Temple and Schur bounds for Ni₂Cr₂ as a cubane

Sites 1, 3 are Ni²⁺ (s = 1); sites 2, 4 are Cr³⁺ (s = 3/2). H = Σ J Sᵢ·Sⱼ over 6 bonds (model values, cm⁻¹):
J = 12 on 1–2
J = 10 on 1–3, 3–4
J = 8 on 2–3
J = 7 on 1–4
J = 6 on 2–4
Bound E(S), the lowest energy of total spin S, and find the ground state's spin.

Bounds are rounded outwards (lower ones down, upper ones up), and the squared elements w and the terms of Schur's sum are rounded up. Errors and differences come from the printed numbers.

With S(…) summing spins, H is H₀ = 12 S₁·S₂ + 6 S(1,2)·S₄ + 10 S(1,2,4)·S₃ plus V = S₁·S₄ − 2 S₂·S₃. If S(1,2) and S(1,2,4) have spins a and b, H₀ has Kambe's levels ε = 3 a(a+1) − 2 b(b+1) + 5 S(S+1) − 55.75. Piece by piece,
  S₁·S₄ ≥ −1×(3/2 + 1) = −2.5
  −2 S₂·S₃ ≥ −2×(3/2)×1 = −3
So V ≥ −2.5 − 3 = −5.5.

By Weyl, a sector's nth level is at least its nth ε − 5.5; ρ is this bound for n = 2. Its first Kambe state has ⟨H⟩ = η ≥ E, where each bond of V adds J × projection factors × the dot product of the groups it joins. V's squared elements w to other states follow from 6j symbols, and only nonzero ones are listed. Temple gives E ≥ η − Σw/(ρ − η) if η < ρ. The Schur complement gives E ≥ L if L < ρ and Σ w/(ε − 5.5 − L) ≤ η − L.

S = 0, 3 multiplets: (a, b) = (1/2, 1) at ε = −57.5, (3/2, 1) at −48.5, (5/2, 1) at −33.5.
  η = −57.5 + 1×(−2/3)×(−5/4) − 2×(−5/12)×(−2) = −175/3, between −58.3334 and −58.3333, and ρ = −54.
  To (3/2, 1) at −48.5: w = (1 − 2)²×25/18 < 1.389
  Temple: E ≥ −58.3334 − 1.389/4.3333 ≥ −58.654.
  Schur: L = −58.634 works, as 1.389/4.634 ≤ 0.2998 ≤ 0.3006.

S = 1, 7 multiplets: (a, b) = (1/2, 2) at ε = −55.5, (1/2, 1) at −47.5, (3/2, 2) at −46.5, (3/2, 1) at −38.5, …
  η = −55.5 + 1×(−2/3)×(3/4) − 2×(5/12)×(−3) = −53.5, and ρ = −53.
  To (1/2, 1) at −47.5: w = 2²×125/144 < 3.473
  To (3/2, 1) at −38.5: w = 2²×5/72 < 0.2778
  Temple: E ≥ −53.5 − 3.7508/0.5 ≥ −61.002.
  Schur: L = −55.145 works, as 3.473/2.145 + 0.2778/11.145 ≤ 1.6192 + 0.025 = 1.6442 ≤ 1.645.

Diagonalization certifies −58.463419 ≤ E(0) ≤ −58.463418. Errors from that upper end, relative to η − E ≈ −58.3333 + 58.463418 = 0.130118, with Schur and Ritz keeping the lowest Kambe states exactly:
  Weyl: ≥ −63 (3487%)
  Temple: ≥ −58.654 (146%)
  1 state: ≥ −58.634 (131%), ≤ −58.3333 (100%)
  2 states: ≥ −58.463512 (0.072%), ≤ −58.46317 (0.19%)
Second-order perturbation theory, −58.3333 − 1.389/9 ≈ −58.488, is too low by 19% of η − E.

For other spins Weyl gives E(2) ≥ −44 from (3/2, 3), E(3) ≥ −15 from (5/2, 4), E(4) ≥ 25 from (5/2, 4), and no less for the rest. So S = 0 is lowest, by between −55.145 + 58.463418 = 3.318418 and −53.5 + 58.463419 = 4.963419 cm⁻¹.